A two-dimensional donor with Rashba and Dresselhaus couplings, in a Zeeman field

In effective atomic units, H = ½p² + 1.5σ_xp_y − ½σ_yp_x − ½σ_z − 1/r, with Pauli matrices σ. The Rashba and Dresselhaus constants are 1 and 0.5, with x along [110]. Enclose E, the second level with J_z = L_z + σ_z/2 ≡ 1/2 mod 2, in the 2D continuum.

Bounds, including intermediate ones, are rounded outwards (lower ones down, upper ones up). Gaps and percentages come from the printed numbers.

Without the attraction, H₀ has the lowest band ½p² − √((1.5p_y)² + (½p_x)² + 0.5²). At its minimum the spin makes an angle with the field whose cosine is 2/9, and the energy is E₀ = −1.5²/2 − 0.5²/4.5 = −85/72.

Giving 0.155p² to the attraction puts its second level in this sector, n = 3/2, at −(2/9)/0.31. Then the band of H₀ − 0.155p² starts at −1.5²/1.38 − 0.69·0.5²/4.5 ≥ −1.6688. Together, E ≥ −2.3857.

To prove E ≥ ε, show that H − ε has at most one negative eigenvalue. For a share t of the kinetic energy, write H − ε = [t(p² + λ²)/2 − 1/r] + W. The bracket is diagonal in the Sturmians, which are Coulomb functions with the common exponent λ and ⟨1/r⟩ = 1. Its entries are tλn − 1, with n = radial nodes + |m| + ½, so only the first few are negative. If W ≥ 0, then W ≥ WP(PWP)⁻¹PW for any projector P (Aronszajn), and with P on a few Sturmians that leaves a finite matrix.

Now P takes all Sturmians with n ≤ N. The upper bound is Rayleigh–Ritz's in the same shells, with its own λ, and both are checked in interval arithmetic.
N | functions | λ | t | lower | upper | gap/binding | seconds, given λ
3/2 | 4 | 1.8 | 0.26 | −2.04 | −0.72 | 4.7 | 0.009
5/2 | 9 | 1.8 | 0.2 | −1.78 | −1.10 | 2.4 | 0.01
9/2 | 25 | 1.8 | 0.135 | −1.58 | −1.36 | 0.78 | 0.01
13/2 | 49 | 1.5 | 0.133 | −1.498 | −1.435 | 0.22 | 0.02
19/2 | 100 | 1.5 | 0.122 | −1.4687 | −1.4601 | 0.030 | 0.03
27/2 | 196 | 1.5 | 0.12 | −1.46438 | −1.46400 | 0.0013 | 0.05
39/2 | 400 | 1.5 | 0.12 | −1.4641932 | −1.4641909 | 8.1e-6 | 0.2
49/2 | 625 | 1.5 | 0.12 | −1.464192162 | −1.464192134 | 9.9e-8 | 0.5
The binding energy obeys 0.283636578 ≤ E₀ − E ≤ 0.283636607, and relative gaps use its lower end. The earlier lower bound falls short of the best upper one by 325% (shared kinetic energy).

Keeping only the lowest angular momenta, at N = 27/2 and the same λ, with t searched afresh:
max abs(m) | its weight in ψ at N = 49/2 (uncertified) | lower | upper
0 | 0.2071 | −2.6 | −0.72
1 | 0.1732 | −1.99 | −1.14
2 | 0.2487 | −1.77 | −1.31
3 | 0.1240 | −1.64 | −1.386
4 | 0.1336 | −1.57 | −1.421

The best Ritz function's moments (uncertified) are ⟨1/r⟩ ≈ 0.566, ⟨r⟩ ≈ 2.43, ⟨σ_xp_y⟩ ≈ −1.35, ⟨σ_yp_x⟩ ≈ 0.110 and ⟨σ_z⟩ ≈ 0.286.

Other levels, bounded the same way:
sector | level | lower | upper | level − E ≥ | ≤
J_z ≡ −1/2 mod 2 | 1 | −2.98039 | −2.98038 | −1.51620 | −1.51618
J_z ≡ 1/2 mod 2 | 1 | −3.48102 | −3.48101 | −2.01683 | −2.01681

Varying the Zeeman field:
Zeeman field | E₀ | binding at least | at most
0 | −1.125 | 0.26934 | 0.26936
0.25 | −41/36 | 0.27242 | 0.27244
0.5 | −85/72 | 0.28363 | 0.28364
1 | −97/72 | 0.33092 | 0.33093
2 | −145/72 | 0.40793 | 0.40795